Proving the ground-state spin of a seven-site cluster with 15 bonds as a site energy varies

The seven sites have one orbital each, and the 15 bonds are 1–2–3–4–5–6, 1–6, 1–7, 2–5, 2–6, 2–7, 3–6, 3–7, 4–6, 4–7 and 5–7. The Hamiltonian is H = −t Σ hᵢⱼ + U Σ nᵢ↑nᵢ↓, where hᵢⱼ = Σσ (c†ᵢσ cⱼσ + h.c.) hops along a bond. Here t = 1 and U = 6, so energies are in units of t.

Let H(λ) be this Hamiltonian with the energy of sites 3 and 5 lowered by λ. E(S) is the finite model's lowest energy with four electrons and total spin S. Which spin is lowest at each point of 3 ≤ λ ≤ 6?

Lower bounds are rounded down, intervals where the spin is proved are rounded inwards, and those that contain a crossing outwards. Percentages come from the printed intervals.

Values on a grid prove nothing in between, but each E is a minimum of functions linear in λ, and so is concave. It therefore lies above the chord through any two lower bounds, between their points, and below the straight line ⟨H(λ)⟩ of any one trial state, whose slope is that state's occupation of the shifted sites, with a minus sign. The lower bounds below come from verified Cholesky factorizations (the numbers of multiplets are 196 for S = 0 and 210 for S = 1; 0.1 s in all), and the lines from the lowest state at each point, rounded upwards.

λ | E(0) ≥ | line above E(0) | E(1) ≥ | line above E(1) | other spins ≥
3 | −12.7677 | −7.2433 − 1.8414λ | −13.0773 | −7.3037 − 1.9244λ | −9.7067
4.5 | −15.9382 | −5.1832 − 2.3899λ | −16.0875 | −6.7035 − 2.0853λ | −12.4640
5 | −17.1546 | −4.7692 − 2.477λ | −17.1427 | −6.4662 − 2.1352λ | −13.4341
6 | −19.7276 | −3.6915 − 2.6726λ | −19.3277 | −5.9174 − 2.235λ | −15.3888

The lines above E(1) from λ = 3 and 4.5 meet at λ ≈ 3.73027, at a height of −14.4822. The nearest rival chord, under E(0), is at −14.3112 there and clears both ends too, so S = 1 on that whole interval. Between λ = 4.5 and 5, the chord under E(0) minus the line −6.7035 − 2.0853λ above E(1) goes from 0.14915 to −0.0246, which gives S = 1 from 4.5 up to 4.929. Between λ = 5 and 4.5, the chord under E(1) minus the line −4.7692 − 2.477λ above E(0) goes from 0.0115 to −0.1718, which gives S = 0 from 5 down to 4.969. The points were chosen one at a time, each near the middle of a long stretch that was still open. Using every interval's chords and the lines from its two ends, they decide this much:

point added | proved | share of the range left open
3 and 6 | S = 1 on (3, 3.78); S = 0 on (5.33, 6) | 52%
4.5 | S = 1 on (3, 4.83); S = 0 on (5.16, 6) | 11%
5 | S = 1 on (3, 4.958); S = 0 on (4.969, 6) | 0.37%

The triplet and the singlet cross somewhere in 4.958 ≤ λ ≤ 4.969. At λ = 5 their lines' slopes are −2.1352 and −2.477, so raising λ favours the singlet.